Anticommutation bounds for the Kitaev–Ising model on a ring of 8 with a dangling site on each vertex

With Pauli matrices X, Y, Z on 16 sites, H is the sum of
−ZᵢZⱼ − XᵢXⱼ on i–j = 1–2, 3–4, 5–6, 7–8
−ZᵢZⱼ − YᵢYⱼ on i–j = 1–9, 2–10, 3–11, 4–12, 5–13, 6–7, 8–16
−2ZᵢZⱼ on i–j = 1–8, 2–3, 4–5, 6–14, 7–15
Bound its lowest eigenvalue E₀.

Bounds, including those on the stars' eigenvalues, are rounded outwards (lower ones down, upper ones up). Percentages come from the printed bounds.

The 27 terms alone give E₀ ≥ −22×1 − 5×2 = −32. If strings P anticommute in pairs, (Σ cP)² = Σ c². Split H into such groups, and add up their minima:
  −Z₁Z₂ − Y₁Y₉ ≥ −√2
  −X₁X₂ − Y₂Y₁₀ − 2Z₂Z₃ ≥ −√6
  −Z₃Z₄ − Y₃Y₁₁ ≥ −√2
  −X₃X₄ − Y₄Y₁₂ − 2Z₄Z₅ ≥ −√6
  −Z₅Z₆ − Y₅Y₁₃ ≥ −√2
  −X₅X₆ − Y₆Y₇ − 2Z₆Z₁₄ ≥ −√6
  −X₇X₈ − Y₈Y₁₆ − 2Z₁Z₈ ≥ −√6
  the 9 terms left, one by one, ≥ −10
So E₀ ≥ −3×√2 − 4×√6 − 8×1 − 2 ≥ −24.041.

Halving some terms between two groups does better:
  −Z₁Z₂ − 0.5Y₁Y₉ ≥ −√1.25
  −0.5X₁X₂ − 0.5Y₁Y₉ − Z₁Z₈ ≥ −√1.5
  −0.5X₁X₂ − Y₂Y₁₀ − 2Z₂Z₃ ≥ −√5.25
  −Z₃Z₄ − Y₃Y₁₁ ≥ −√2
  −0.5X₃X₄ − Z₄Z₁₂ ≥ −√1.25
  −0.5X₃X₄ − Y₄Y₁₂ − 2Z₄Z₅ ≥ −√5.25
  −Z₅Z₆ − Y₅Y₁₃ ≥ −√2
  −0.5X₅X₆ − Z₆Z₇ ≥ −√1.25
  −0.5X₅X₆ − 0.5Y₆Y₇ − 2Z₆Z₁₄ ≥ −√4.5
  −Z₇Z₈ − 0.5Y₈Y₁₆ ≥ −√1.25
  −0.5X₇X₈ − 0.5Y₆Y₇ − 2Z₇Z₁₅ ≥ −√4.5
  −0.5X₇X₈ − 0.5Y₈Y₁₆ − Z₁Z₈ ≥ −√1.5
  the 5 terms left, one by one, ≥ −5
So E₀ ≥ −4×√1.25 − 2×√1.5 − 2×√5.25 − 2×√2 − 2×√4.5 − 5×1 ≥ −23.576.

Or split H into stars, each with half of each of one site's bonds. Their lowest eigenvalues are at least −2.159 for {1…8} and −1 for {9…16}, so E₀ ≥ −25.272.

From above, take a stabilizer state with Z₁Z₂ = Z₃Z₄ = Z₅Z₆ = Z₇Z₈ = Z₁Z₉ = Z₂Z₁₀ = Z₃Z₁₁ = Z₄Z₁₂ = Z₅Z₁₃ = Z₆Z₇ = Z₈Z₁₆ = Z₁Z₈ = Z₂Z₃ = Z₆Z₁₄ = Z₇Z₁₅ = +1. Then Z₄Z₅ = Z₁Z₂·Z₃Z₄·Z₅Z₆·Z₇Z₈·Z₆Z₇·Z₁Z₈·Z₂Z₃ = +1. The other 11 terms average 0, as each anticommutes with one of these (X₁X₂ with Z₁Z₉, X₃X₄ with Z₃Z₁₁, X₅X₆ with Z₅Z₁₃, X₇X₈ with Z₆Z₇, Y₁Y₉ with Z₁Z₂, Y₂Y₁₀ with Z₁Z₂, Y₃Y₁₁ with Z₃Z₄, Y₄Y₁₂ with Z₃Z₄, …). So E₀ ≤ −5×2 − 11×1 = −21.

A Lanczos vector on 65,536 states certifies E₀ ≤ −22.44971. Relative to that upper bound, the groups are 5.0% off, the stars 13% and the stabilizer state 6.5%. A moment bound minimizes ⟨H⟩ requiring only ⟨O†O⟩ ≥ 0, for O in the span of 1 and:
  the 48 single Paulis (94 moments after symmetry): no gain over −32
  the 27 terms, knowing only which anticommute (Lovász): E₀ ≥ −23.222, 3.4% off
  the terms, with their true products (178 moments): E₀ ≥ −23.222, 3.4% off
  + all strings on a site or bond (556 moments, 0.3 s): E₀ ≥ −22.666, 0.96% off
  + products of touching terms (1283 moments, 2 s): E₀ ≥ −22.472, 0.099% off

Uncertified means of each type of term:
term | Lovász | last relaxation | a ground state
ZZ on 1–2, 3–4, 5–6, … | 0.862 | 0.884 | 0.889
XX | 0.215 | 0.167 | 0.164
ZZ on 1–9, 2–10, 3–11, … | 0.977 | 0.983 | 0.984
YY | 0.469 | 0.339 | 0.329
ZZ on 1–8, 2–3, 4–5, … | 0.879 | 0.901 | 0.904